Closed-walk bounds for the Γ-matrix Kitaev model on a five-coordinated hexagonal net, K = (1, 1, 1)

Spins 3/2, each with five anticommuting Hermitian matrices Γ that square to 1, sit on an infinite five-coordinated hexagonal net. Its 3D cell has six sites (A1 to A6), and A4(−1,−1,−1) is A4 shifted by (−1,−1,−1) cells. Each cell's 15 bonds form three symmetry classes:
class 1, K₁ = 1: A1–A2, A1–A3, A2–A4(−1,−1,−1), A3–A5(0,−1,1), A4–A6, A5–A6(−1,0,0) (making chains)
class 2, K₂ = 1: A1–A6, A2–A5, A3–A4(0,−1,0) (making dimers)
class 3, K₃ = 1: A1–A4, A1–A5, A2–A3(−1,0,−1), A2–A6(−1,0,0), A3–A6, A4–A5(0,0,1) (making chains)
A site uses a different Γ for each of its bonds in H = Σ K ΓᵢΓⱼ. Bound the ground-state energy per site, e, without assuming a flux sector.

Bounds are rounded outwards (lower ones down, upper ones up). Gaps come from the printed bounds.

Kitaev's mapping turns H into free Majorana fermions with conserved bond signs uᵢⱼ = −uⱼᵢ = ±1. For the best signs, e = −⟨|ε|⟩/2, averaged over the eigenvalues ε of Mᵢⱼ = iKuᵢⱼ. Row sums show |ε| ≤ 5. The moments μₙ = ⟨εⁿ⟩ count closed walks, and odd loops cancel against their reverses. Let w₁ be the mean product of iu around these loops, from −1 (π flux) to 1:
w₁: A1–A3–A6–A4, three squares a cell
With ΣK² = 5 at A1,
  μ₂ = 5
  μ₄ = 45 + 4w₁
  μ₆ = 479 + 90w₁
  μ₈ = 5537 + 1600w₁ + 144v
where −1 ≤ v ≤ 1 averages the 48 further loops a cell that 8 steps can trace.

Cauchy–Schwarz gives e ≥ −√μ₂/2 ≥ −1.1181. An even polynomial that touches t = |ε| from above at 3/2 and 3 uses more:
  8019 + 6075t² − 432t⁴ + 16t⁶ − 13122t = (2t − 3)²(t − 3)²(99 + 36t + 4t²) ≥ 0.
Averaging gives 13122⟨|ε|⟩ ≤ 26618 − 288w₁, which is at most 26906, at w₁ = −1. So e ≥ −13453/13122 > −1.0253.

For a trial sector, take u = 1 along each bond as listed, but −1 on A2–A4(−1,−1,−1), A1–A4, A2–A6(−1,0,0), A4–A5(0,0,1), A1(0,0,1)–A2(0,0,1) and A4(0,0,1)–A6(0,0,1), repeated by (1,0,0), (0,1,0) and (0,0,2). Then w₁ = −1, and this sector has μ₄ = 41 and μ₆ = 389. Hölder's inequality gives e ≤ −√(μ₂³/μ₄)/2 ≤ −0.8730, and polynomials under |ε| of degree 8 and 32 give −0.9453 and −0.9939. An uncertified band sum is −0.9962.

Any even polynomial above |ε| on [0, 5] bounds e from below once every loop is given its worst flux. A linear program picks one of each degree, and Sturm's theorem checks it. The last two columns describe the uncertified optimum, and like the gap they use the loop relations.
degree | loop types | e ≥ | with loop relations | relative gap to −0.9939 | touches at t | w₁
2 | 0 | −1.1181 | −1.1181 | 12% | 2.2 | –
4 | 1 | −1.0815 | −1.0815 | 8.8% | 2.0, 5.0 | −1
6 | 1 | −1.0229 | −1.0229 | 2.9% | 1.3, 3.1 | −1
8 | 10 | −1.0229 | −1.0186 | 2.5% | 1.2, 3.1, 5.0 | −1
10 | 112 | −1.0229 | −1.0089 | 1.5% | 1.0, 2.5, 3.4 | −1
The 998 loop relations at degree 10 are among the linear inequalities that follow when two loops' signs fix that of a third.

The best lower bound is the table's entry for degree 10 with loop relations, from a separate polynomial that isn't printed. So −1.0089 ≤ e ≤ −0.9939. At degree 10 with the loop relations, w₁ ≥ 0.08 would force e ≥ −0.9936, so over 46% of those squares have π flux. The 0.015 between the bounds is too wide for this energy argument to fix the sign of w₁.